The form factor and inner probability of a valence electron in Hellmann's pseudopotential, for l = 0

One particle moves in the 3D continuum with H = −½∇² + V, where V = −1/r + exp(−4r)/(2r). Its lowest state with angular momentum l = 0 is ψ, with energy E₀. Enclose the form factor F = ⟨sin(qr)/(qr)⟩ at q = 1 and the inner probability P that r < 1, using trial functions that are exp(−κr) times a polynomial of n terms. Bounds are rounded outwards. Widths are taken from the printed bounds; other table entries, intermediate steps and diagnostics use unrounded values.

The bound τ is rounded up, except where it multiplies another number. The table's energies E are rounded up too.

The core term is positive, so V ≥ −1/r, and the second l = 0 level is at least that Coulomb problem's, β = −1/8.

Take the radial trial function φ = g = exp(−3r/4). Averages over the density g²r² are [rᵏ exp(−μr)] = (27/16)(k + 2)!/(3/2 + μ)^(k + 3). Hφ = hg, with h = −1/(4r) − 9/32 + exp(−4r)/(2r). So E = [h] = −3/16 − 9/32 + 27/968 = −1707/3872 ≈ −0.44086, and [h²] = 9/128 + 27/256 + 81/1024 − 27/352 − 243/15488 + 27/608 = 487071/2354176 ≈ 0.206897, which before rounding leaves the variance σ² ≈ 0.012541. By Temple and Eckart, φ's angle to ψ has tan θ ≤ τ = σ/(β − E) = 0.11199/0.31586 ≈ 0.3546.

Expanding ⟨ψ|A|φ⟩ about either state shows that their means differ by at most τ(Δ + Δ_ψ), where Δ and Δ_ψ are the standard deviations of A in φ and ψ. For A = sin(r)/(r), φ has ⟨A⟩ = 81/169 ≈ 0.4793 and ⟨A²⟩ = 9/25, so Δ = 0.3609. The gap limits ψ's spread: Aψ's excited part has the energy ½⟨A′²⟩, so Δ_ψ² ≤ ⟨A′²⟩/(2(β − E)) ≤ 0.6291², as |A′| ≤ 1/2. So ⟨A⟩ ≤ 0.4793 + 0.3546×(0.3609 + 0.6291) ≈ 0.8304, and likewise ⟨A⟩ ≥ 0.128.

In φ, P = 1 − (29/8) exp(−3/2) ≈ 0.1912 = sin²(0.4525). A projector's angle changes by at most θ ≤ 0.3408, so P lies in [0.012, 0.508].

Each row takes the round κ with the least τ, in a range set by a numerical estimate of ⟨r⟩, with round coefficients up to n = 2 and Ritz vectors beyond, all evaluated in exact rationals. The times leave out the search:
n | κ | ms | E | σ | τ | F in φ | in ψ | P in φ | in ψ
1 | 3/4 | 0.5 | −0.440857 | 0.112 | 0.355 | 0.4793 | [0.128, 0.831] | 0.1912 | [0.012, 0.508]
2 | 6/5 | 1 | −0.452451 | 0.0784 | 0.240 | 0.6068 | [0.385, 0.828] | 0.2731 | [0.095, 0.500]
3 | no smaller τ found | – | – | – | – | – | – | – | –
4 | 3/2 | 3 | −0.452980 | 0.0136 | 0.0414 | 0.5909 | [0.552, 0.630] | 0.2667 | [0.230, 0.305]
6 | 8/5 | 5 | −0.453058 | 0.00270 | 0.00822 | 0.5897 | [0.581, 0.598] | 0.2657 | [0.258, 0.274]
8 | 8/5 | 8 | −0.453060 | 0.000125 | 0.000382 | 0.58966 | [0.58930, 0.59003] | 0.26573 | [0.26538, 0.26607]
12 | 4/3 | 20 | −0.453060 | 9.26×10⁻⁵ | 0.000283 | 0.58966 | [0.58939, 0.58993] | 0.26573 | [0.26547, 0.26598]

The last intervals are 0.092% and 0.19% of their middles wide. Finite differences (uncertified) give F = 0.5897 and P = 0.2657, and the rest of the spectrum from −0.119, so β keeps 98% of the gap. The worked φ's true tan θ is 0.17, against 0.36. For F, the true Δ_ψ is 0.319, against the last row's bound of 0.618.